Order of two Bloch levels at k = (1, 0, −1/2) in a base-centred monoclinic lattice with space group C2

A particle in the infinite continuum has H = −∇² + V, with

V = C₁ − C₂ + C₃
C₁ = cos z
C₂ = cos x sin y
C₃ = cos(x − z) cos y

The coordinates are the phases bᵢ·r of the conventional cell's reciprocal basis, so ∇² = ∂x² + 0.5∂x∂z + 1.25∂y² + 1.5∂z², with energies in units of ħ²b₁²/2m. Reciprocal vectors G = (h, j, l) have integer entries with h + j even, and |G|² = h² + 0.5hl + 1.25j² + 1.5l².

At Bloch vector k = (1, 0, −1/2), sector A is odd under (x, y, z) → (−x, y, −z). Sector B is even under (−x, y, −z). Bound their lowest levels, E_A and E_B, and Δ = E_B − E_A.

Bounds are rounded outwards (lower ones down, upper ones up). Percentages, and bounds on Δ for this V, come from the printed numbers.

Term by term V ≥ −(1×1 + 1×1 + 1×1) = −3, and subdividing the cell proves V ≥ v = −2.42.

Sector A has symmetrized waves of kinetic energy 1.125, 1.625, 1.625, …, of which eleven are needed.

function | kinetic energy t | mean square
f₁ = sin(x − z/2) | 1.125 | 1/2
f₂ = sin(x + z/2) | 1.625 | 1/2
f₃ = sin y sin(z/2) | 1.625 | 1/4
f₄ = cos y sin(z/2) | 1.625 | 1/4
f₅ = sin(x − 3z/2) | 3.625 | 1/2
f₆ = cos y sin(3z/2) | 4.625 | 1/4
f₇ = sin(2x − z/2) sin y | 5.125 | 1/4
f₈ = sin(2x − z/2) cos y | 5.125 | 1/4
f₉ = sin(x + 3z/2) | 5.125 | 1/2
f₁₀ = sin(2x + z/2) sin y | 6.125 | 1/4
f₁₁ = sin(2x − 3z/2) cos y | 7.125 | 1/4

C₁f₁ = (1/2) f₂ + (1/2) f₅
C₂f₁ = −(1/2) f₃ + (1/2) f₇
C₃f₁ = (1/2) f₄ + (1/2) f₁₁
Vf₁ = 0.5 f₂ + 0.5 f₃ + 0.5 f₄ + 0.5 f₅ − 0.5 f₇ + 0.5 f₁₁
C₁f₂ = (1/2) f₁ + (1/2) f₉
C₂f₂ = (1/2) f₃ + (1/2) f₁₀
C₃f₂ = (1/2) f₆ + (1/2) f₈
Vf₂ = 0.5 f₁ − 0.5 f₃ + 0.5 f₆ + 0.5 f₈ + 0.5 f₉ − 0.5 f₁₀

So f₁ has energy θ = 1.125, and squared couplings (after normalization) w₂ = 0.5² = 0.25, w₃ = 0.5²/2 = 0.125, w₄ = 0.5²/2 = 0.125, w₅ = 0.5² = 0.25, w₇ = 0.5²/2 = 0.125 and w₁₁ = 0.5²/2 = 0.125. Orthogonal to f₁ and f₂, H ≥ t + v ≥ 1.625 − 2.42 = −0.795. So E = −1 is a lower bound if the Schur complement of H − E on f₁ and f₂ is nonnegative. Each other function lowers that by at most the product of its couplings over t + v − E, which leaves 1/2 × [[a, b], [b, c]], with
a = 2.125 − 0.25/0.205 − 0.25/2.205 − 0.125/3.705 − 0.125/5.705 ≥ 0.736
c = 2.625 − 0.125/0.205 − 0.125/3.205 − 0.375/3.705 − 0.125/4.705 ≥ 1.848
|b| = |0.5 + 0.125/0.205| ≤ 1.11
As a > 0 and ac ≥ b², E_A ≥ −1. From above, f₁ + u f₂ has energy (1.125 + u + 1.625 u²)/(1 + u²), and u = −0.62 gives E_A ≤ 0.82.

Sector B starts at t = 1.125, 1.625, 1.625, …, of which eleven are needed.

function | t | mean square
g₁ = cos(x − z/2) | 1.125 | 1/2
g₂ = cos(x + z/2) | 1.625 | 1/2
g₃ = cos y cos(z/2) | 1.625 | 1/4
g₄ = sin y cos(z/2) | 1.625 | 1/4
g₅ = cos(x − 3z/2) | 3.625 | 1/2
g₆ = cos y cos(3z/2) | 4.625 | 1/4
g₇ = cos(2x − z/2) cos y | 5.125 | 1/4
g₈ = cos(2x − z/2) sin y | 5.125 | 1/4
g₉ = cos(x + 3z/2) | 5.125 | 1/2
g₁₀ = cos(2x + z/2) sin y | 6.125 | 1/4
g₁₁ = cos(2x − 3z/2) cos y | 7.125 | 1/4

C₁g₁ = (1/2) g₂ + (1/2) g₅
C₂g₁ = (1/2) g₄ + (1/2) g₈
C₃g₁ = (1/2) g₃ + (1/2) g₁₁
Vg₁ = 0.5 g₂ + 0.5 g₃ − 0.5 g₄ + 0.5 g₅ − 0.5 g₈ + 0.5 g₁₁
C₁g₂ = (1/2) g₁ + (1/2) g₉
C₂g₂ = (1/2) g₄ + (1/2) g₁₀
C₃g₂ = (1/2) g₆ + (1/2) g₇
Vg₂ = 0.5 g₁ − 0.5 g₄ + 0.5 g₆ + 0.5 g₇ + 0.5 g₉ − 0.5 g₁₀

Here θ = 1.125, and w₂ = 0.5² = 0.25, w₃ = 0.5²/2 = 0.125, w₄ = 0.5²/2 = 0.125, w₅ = 0.5² = 0.25, w₈ = 0.5²/2 = 0.125 and w₁₁ = 0.5²/2 = 0.125. Keeping g₁ and g₂, with E = −0.94 below 1.625 − 2.42:
a = 2.065 − 0.25/0.145 − 0.25/2.145 − 0.125/3.645 − 0.125/5.645 ≥ 0.167
c = 2.565 − 0.125/0.145 − 0.125/3.145 − 0.375/3.645 − 0.125/4.645 ≥ 1.533
|b| = |0.5 − 0.125/0.145| ≤ 0.363
As a > 0 and ac ≥ b², E_B ≥ −0.94. From above, g₁ + u g₂ has energy (1.125 + u + 1.625 u²)/(1 + u²), and u = −0.62 gives E_B ≤ 0.82.

So far −1.76 ≤ Δ ≤ 1.82, which leaves the order open. Now let P project on a sector's n functions of least kinetic energy, listed above or not. Ritz's upper bound ignores the rest. Schur's lower bound keeps the couplings to them, but lowers V to −2.42 among them. Aronszajn's lowers W = V + 2.42 ≥ 0 to WP(PWP)⁻¹PW, and also bounds the second level, which Temple's inequality needs.

sector | n | Ritz (upper) | Schur | Aronszajn | Temple | (upper − best lower)/splitting | time
A | 1 | 1.13 | −1.05 | −0.85 | no bound | 496% | 3 ms
A | 4 | 0.38 | 0.02 | 0.09 | −1.32 | 73% | 4 ms
A | 10 | 0.244 | 0.193 | 0.197 | −0.076 | 12% | 5 ms
A | 22 | 0.2108 | 0.2087 | 0.2089 | 0.1867 | 0.48% | 4 ms
A | 49 | 0.209213 | 0.209173 | 0.209174 | 0.208365 | 0.0098% | 8 ms
A | 110 | 0.20917826 | 0.20917815 | 0.20917815 | 0.20917454 | 2.8×10⁻⁵% | 25 ms
B | 1 | 1.13 | −1.05 | −0.85 | no bound | 496% | 3 ms
B | 4 | 0.74 | 0.41 | 0.45 | −0.63 | 73% | 3 ms
B | 10 | 0.636 | 0.591 | 0.594 | 0.399 | 11% | 4 ms
B | 22 | 0.6098 | 0.6081 | 0.6082 | 0.5925 | 0.40% | 6 ms
B | 49 | 0.608536 | 0.608516 | 0.608516 | 0.608137 | 0.0050% | 9 ms
B | 110 | 0.60851875 | 0.60851865 | 0.60851865 | 0.60851559 | 2.5×10⁻⁵% | 25 ms

Hence 0.39934039 ≤ Δ ≤ 0.39934060, and A is lower. Among all the levels at this k (uncertified), E_A is band 1 and E_B is band 2.

First-order perturbation theory gives Δ = 0, missing the splitting. Second order gives 1.125 − 0.5/0.5 − 0.25/2.5 − 0.125/4 − 0.125/6 ≈ −0.027 for A, which is provably too low, by about 59% of |Δ|. For B it gives 1.125 − 0.5/0.5 − 0.25/2.5 − 0.125/4 − 0.125/6 ≈ −0.027, which is provably too low, by about 159% of |Δ|.

By Hellmann–Feynman, ⟨C⟩ is a level's slope in that term's amplitude. Every term has mean 0 in f₁ and g₁. The means in the converged states are uncertified, and the last column is proved.

term | mean in state A | in state B | Δ without the term
C₁ | −0.63 | −0.51 | [−0.000001, 0.000001]
C₂ | 0.42 | 0.09 | [0.199, 0.200]
C₃ | −0.28 | −0.17 | [0.337, 0.338]